Anisotropic chiral Rabi model with a Kerr term: third level of a sector

A doublet (σz = ±1, σ₊ = σ₋† = |↑⟩⟨↓|) couples to untruncated oscillators a and b. In units of a's quantum,
H = a†a + b†b + 0.05a†²a² + 0.2(aσ₊ + a†σ₋) + 0.8(b†σ₊ + bσ₋).
Enclose the third-lowest eigenvalue E among the states that H connects to |0,0,↓⟩ (no quanta in a, none in b).

Bounds are rounded outwards (lower ones down, upper ones up). Gaps come from the printed numbers.

aσ₊ annihilates |0,0,↓⟩, and b†σ₊ and a†σ₋ alternately generate |0,0,↓⟩, |0,1,↑⟩, |1,1,↓⟩, |1,2,↑⟩, |2,2,↓⟩, …. In this chain d(n) = ⟨n|H|n⟩ and β(n) = ⟨n−1|H|n⟩², counting sites from 0.
|j,j,↓⟩: d(2j) = j + j + 0.05j(j−1) = 0.05j² + 1.95j, β(2j) = 0.04j.
|j,j+1,↑⟩: d(2j+1) = j + (j+1) + 0.05j(j−1) = 0.05j² + 1.95j + 1, β(2j+1) = 0.64(j+1).
Thus d = 0, 1, 2, 3, 4.1, 5.1, 6.3, 7.3, … and β = 0, 0.64, 0.04, 1.28, 0.08, 1.92, 0.12, 2.56, ….

For any weight q > 0, a link can lower the energy by at most qψ(n)² + (β/q)ψ(n−1)², by a completed square. So H ≥ diag R, with R(n) = d(n) − q(n) − β(n+1)/q(n+1) and q(0) = 0. For the tail, q(2j) = 0.64j and q(2j+1) = 0.64(j+1) give
R(2j) = 0.05j² + 1.95j − 0.64j − 1 = 0.05j² + 1.31j − 1,
R(2j+1) = 0.05j² + 1.95j + 1 − 0.64(j+1) − 0.0625 = 0.05j² + 1.31j + 0.2975.
Beyond site 5, R(n) ≥ R(6) = 3.38 ≥ x = 1.519, so there the pivots of H − x, eliminated inwards by p(n) = d(n) − x − β(n+1)/p(n+1), are at least q(n). From q(6) = 1.92, rounding down:
p(5): 3.581 − 0.12/1.92 → 3.518
p(4): 2.581 − 1.92/3.518 → 2.035
p(3): 1.481 − 0.08/2.035 → 1.441
p(2): 0.481 − 1.28/1.441 → −0.408
p(1): −0.519 + 0.04/0.408 → −0.421
p(0): −1.519 + 0.64/0.421 → 0.001
With two negative pivots, Sylvester's law of inertia allows at most two levels below x, so E ≥ 1.519.

Cutting the chain after site 5 can only raise each level (Ritz). At x = 1.521, rounding up:
p(5): 3.579 → 3.579
p(4): 2.579 − 1.92/3.579 → 2.043
p(3): 1.479 − 0.08/2.043 → 1.44
p(2): 0.479 − 1.28/1.44 → −0.409
p(1): −0.521 + 0.04/0.409 → −0.423
p(0): −1.521 + 0.64/0.423 → −0.007
Three are negative, so E < 1.521.

Likewise, with more digits and enough sites to converge, for levels 1 to 4:
level | uncoupled | lower | upper
1 | 0 | −0.4480 | −0.4479
2 | 1 | 1.1763 | 1.1764
3 | 2 | 1.5193 | 1.5194
4 | 3 | 3.0655 | 3.0656
Levels 2 and 3 stay at least 0.342 apart.

Levels 2 to 4 have the mean spacing D ≈ 0.945. Each row is a separate certificate, whose pivots keep more digits than the worked ones.
last site kept | lower (pivots) | upper (chain cut there) | gap/D | time
2 | 1.50 | 2.06 | 0.59 | 4 ms
3 | 1.5173 | 1.5230 | 0.0060 | 4 ms
4 | 1.5183 | 1.5202 | 0.0020 | 4 ms
5 | 1.519387 | 1.519404 | 1.8e-5 | 5 ms
6 | 1.5193957 | 1.5193975 | 1.9e-6 | 4 ms
7 | 1.5193967584 | 1.5193967665 | 8.6e-9 | 3 ms

The uncertified eigenvector's largest weights are 60% on |0,1,↑⟩, 17% on |0,0,↓⟩ and 14% on |1,1,↓⟩, with ⟨a†a⟩ ≈ 0.237, ⟨b†b⟩ ≈ 0.925 and ⟨σz⟩ ≈ 0.376.